Frustrated O(8) quantum rotors on the triangular lattice

Each site of the infinite triangular lattice has a unit vector n with 8 components, whose squared angular momentum L² has levels l(l + 6). A site has 6 neighbours.
H = ½ Σ L_i² + 40 Σ_⟨ij⟩ n_i·n_j.
Bound the ground-state energy per site, e.

Bounds are rounded outwards (lower ones down, upper ones up). Gaps come from the printed bounds.

Write the coupling as −120n·γn, where the matrix γ has −1/6 on bonds. Since (Σ n)² ≥ 0 on each triangle, −1 ≤ γ ≤ 1/2, and dropping L² gives e ≥ −60. Next give each bond the share |γ_ij| of its ends' kinetic energy. Its ground state is rotation invariant, and there it is |γ_ij| times the pendulum L² − 240 cos θ, with cos θ = −n_i·n_j, which is tridiagonal on the zonal harmonics C_l, since cos θ C_l = ((l + 6)C_(l+1) + l C_(l−1))/(2l + 6). Its off-diagonal entries are negative, so putting any positive numbers in place of the C_l bounds it by the least ratio of a row's value to its C_l. Successive ratios C_l/C_(l−1) = 0.713, 0.65, 0.592, 0.54, 0.493, 0.451, 0.413, 0.379, 0.349, 0.324, 0.314, 0.395, 1, 1, … give at least −171.6. The shares add up to ½ per site, so e ≥ −85.800.

Completing a square gives L_i² ≥ div F_i − F_i² for any tangent field F_i. For a matrix B = b(γ), let F_i be the part of (Bn)_i tangent to the sphere, and s = n_i·(Bn)_i. Then L_i² ≥ 7(B_ii − s) + s² − (Bn)_i², and s² − 7s ≥ −49/4. What is left of H is a quadratic form in unit vectors, which its extreme eigenvalue bounds, so
e ≥ (7/2) tr b − 49/8 − ½ max(b² + 240γ),
with the trace taken per site and the maximum over −1 ≤ γ ≤ 1/2. Closed walks give tr γ² = 6/6² = 1/6, tr γ³ = −12/6³ = −1/18, tr γ⁴ = 90/6⁴, tr γ⁵ = −360/6⁵ and tr γ⁶ = 2040/6⁶, while tr γ = 0.
b = 8.03 − 11.1γ has tr b = 8.03 and b² + 240γ = 64.4809 + 61.734γ + 123.21γ² ≤ 126.151, so e ≥ −41.096.
b = 10.54 − 13.77γ − 8.03γ² has tr b ≈ 9.20167 and b² + 240γ = 111.0916 − 50.2716γ + 20.3405γ² + 221.1462γ³ + 64.4809γ⁴ ≤ 122.715, so e ≥ −35.277.
b = 10.98 − 11.85γ − 11.45γ² − 7.63γ³ has tr b ≈ 9.49556 and b² + 240γ = 120.5604 − 20.226γ − 111.0195γ² + 103.8102γ³ + 311.9335γ⁴ + 174.727γ⁵ + 58.2169γ⁶ ≤ 121.535, so e ≥ −33.659.
The spherical model's b = √(120 − 240γ) has tr b ≥ 9.9560 by Gauss quadrature, so e ≥ −31.279.

From above, independent rotors with |ψ|² = exp(κ cos θ), about axes that sum to zero on each triangle, have ⟨cos θ⟩ = m(κ) = I₄(κ)/I₃(κ) and energy (7/8)κm − 60m². At κ = 19, m = 0.82851 and e ≤ −27.411.

The table collects the lower bounds, by the degree of b. Gaps to −27.411 are relative to the best trial state's |e|, 27.411.
method | e ≥ | gap | seconds
single bonds | −85.800 | 213% | –
degree 1 | −41.096 | 50% | 0.005
degree 2 | −35.277 | 29% | 0.008
degree 3 | −33.659 | 23% | 0.01
degree 5 | −32.155 | 17% | 0.03
degree 8 | −31.563 | 15% | 0.2
square root | −31.279 | 14% | 0.09
So −31.279 ≤ e ≤ −27.411. Second-order perturbation theory gives −(3 × 1600)/56 ≈ −85.714, below the proved floor.

With N components, the coupling scaled as N(N − 1), and the better lower bound's gap relative to the size of the upper bound:
N | factor | e ≥ (bonds) | e ≥ (square root) | e ≤ | state | gap
2 | 1/28 | −3.288 | −1.328 | −1.167 | product | 14%
3 | 3/28 | −9.54 | −3.67 | −3.22 | product | 14%
5 | 5/14 | −31.05 | −11.53 | −10.11 | product | 14%
9 | 9/7 | −110.07 | −39.99 | −35.04 | product | 14%
16 | 30/7 | −364.20 | −130.69 | −114.41 | product | 14%
32 | 124/7 | −1497.90 | −533.48 | −466.77 | product | 14%